Weighted cluster bounds for the Kondo lattice model on the square lattice at n = 1

Spin-½ electrons move on an infinite two-dimensional lattice. Each site i also has a localized spin ½, labelled i′. The bond vectors, in the lattice basis, are (1,0), (0,1). Each site has four bonds.

  H = −Σ_bonds t T_ij + Σ_sites J_K S_i·S_i′,

with T_ij = Σ_σ (c†_iσ c_jσ + h.c.) and S_i the spin at i. Here t = 1 and J_K = 1.5. There is n = 1 electron per site, and e is the ground-state energy per site. How well do clusters of 2 to 6 sites, and stars, bound e from below?

Bounds are rounded outwards (lower ones down, upper ones up), and levels are rounded down unless marked “about”. Gaps and percentages come from the printed numbers.

Single bonds. Sharing each site's terms equally among its bonds writes H as a sum of two-site operators h.
  2 per cell: h = −T_12 + 0.375(S_1·S_1′ + S_2·S_2′). With N = 0 to 4 electrons the lowest levels are 0, −3/32 − 0.0625√313 ≥ −1.1995, −2.0321, −3/32 − 0.0625√313 ≥ −1.1995 and 0.
The minima add, so e ≥ 2 × (−2.0321) = −4.0642.

Stars. Give each site its own terms and half of each of its bonds. Its neighbours then enter through a single orbital 2, with hopping ½√(Σt²).
  Σt² = 4 × 1², so h = −T_12 + 1.5 S_1·S_1′, with lowest levels 0, −0.5625 − 0.0625√337 ≥ −1.7099, −2.1557, −0.5625 − 0.0625√337 ≥ −1.7099 and 0 for N = 0 to 4.
So e ≥ −2.1557.

Upper bounds come from trial states. Uncorrelated sites, filled at random so as to minimize just the on-site terms, have energy −1.125. A Fermi sea among frozen local spins (hardly any net spin) gives e ≤ −1.7090. Separate strips holding 4/5 of the bonds, in matrix-product states of bond dimension 120, give e ≤ −1.7484. A gap is the distance from a lower bound to −1.7484, relative to the energy −1.125 + 1.7484 = 0.6234 gained over the uncorrelated sites.

Anderson's clusters. Averaging a ground state over the lattice's symmetries keeps its energy and gives equivalent terms equal means. So if a cluster operator h has the same total coefficient, for each type of term, as one cell of H, then e = ⟨h⟩, which is at least the lowest level λ of h over all sectors of particle number and Sᶻ. Particle–hole symmetry makes a chemical potential unnecessary. A cluster's means refer to the lowest state of h, or to a mixture if there are several. The table gives the lower bound on e when each total is shared equally, and when the shares are optimized. Sites are named by position, so 10 is the site at (1,0).
row | sites | shape | bonds | largest sector | equal weights | optimized | gap | seconds
(a) | 00 01 10 | path | 2 | 56 | −3.1464 | −2.9270 | 189% | <0.1
(b) | 00 01 10 11 | 4-ring | 4 | 346 | −2.4567 | −2.4567 | 114% | <0.1
(c) | 00 01 02 11 | star | 3 | 346 | −2.7894 | −2.4378 | 111% | 0.3
(d) | 00 01 02 10 11 | 4-ring, one dangling site | 5 | 2252 | −2.5127 | −2.3461 | 96% | 3
(e) | 01 10 11 12 21 | star | 4 | 2252 | −2.5881 | −2.1557 | 65% | 1
(f) | 00 01 02 10 11 12 | two 4-rings | 7 | 15184 | −2.3682 | −2.2967 | 88% | 60
(g) | 01 02 10 11 12 21 | 4-ring, two dangling sites | 6 | 15184 | −2.4702 | −2.1557 | 65% | 200
With equal weights (d), (e) and (g) each lose to some smaller cluster. Optimized, (d) with 5 sites beats every equal-weight row. At equal size, optimized (c) beats (b), (e) beats (d) and (g) beats (f) despite having fewer bonds.

Number the sites as listed, from 1. Row (a) has bonds 12 13. Its optimized weights round to
  h = −2(T_12 + T_13)/2 + 1.5 S_1·S_1′.
With 0, 1, 2, … electrons the lowest levels are about 0.00, −2.08, −2.927, −2.927, −2.927, −2.08, 0.00. The proved minimum gives e ≥ −2.9270.

Row (c) has bonds 12 23 24. Its optimized weights round to
  h = −2(T_12 + T_23 + T_24)/3 + 1.5 S_2·S_2′.
The levels are about 0.00, −1.85, −2.438, −2.438, −2.438, −2.438, −2.438, −1.85, 0.00. The proved minimum gives e ≥ −2.4378.

Row (d) has bonds 12 14 23 25 45. Its optimized weights round to
  h = −1.13(T_12 + T_25)/2 − 0.54(T_14 + T_45)/2 − 0.33 T_23 + 0.05(S_1·S_1′ + S_5·S_5′)/2 + 1.13 S_2·S_2′ + 0.32 S_4·S_4′.
The levels are about 0.00, −1.41, −2.05, −2.299, −2.334, −2.346, −2.334, −2.299, −2.05, −1.41, 0.00. The proved minimum gives e ≥ −2.3461.

Row (e) has bonds 13 23 34 35. In its certificate, h is the sum over rows of the coefficient times the average of the operators.
operators | equal share | mean at equal shares (uncertified) | optimized coefficient, rounded
S_i·S_i′, total 1.5:
  S_1·S_1′, S_2·S_2′, S_4·S_4′, S_5·S_5′ | 4/5 | −0.52 | 0
  S_3·S_3′ | 1/5 | −0.07 | 1.5
The terms that leave no choice add −2(T_13 + T_23 + T_34 + T_35)/4.
The levels are about 0.00, −1.71, −2.156, −2.156, −2.156, −2.156, −2.156, −2.156, −2.156, −1.71, 0.00. The proved minimum gives e ≥ −2.1557. Equal weights let ⟨S_3·S_3′⟩ exceed ⟨S_1·S_1′⟩ by 0.45, and the optimum brings both to about −0.24.

Reweighting (e) gains 0.4324, or 51% of its gap at equal weights.

The gap 0.4073 of (e) splits among the terms of H by the difference of their uncertified means:
term | coefficient per site | mean in the bound | in the best trial state | part of the gap
T_ij | −2 | 0.895 | 0.542 | 0.706
S_i·S_i′ | 1.5 | −0.244 | −0.443 | −0.299

Result: −2.1557 ≤ e ≤ −1.7484, a gap of 65%. The lower bound comes from the stars, as worked above. The best mean-field energy found, −1.7090, is too high by 0.0394 to 0.4467.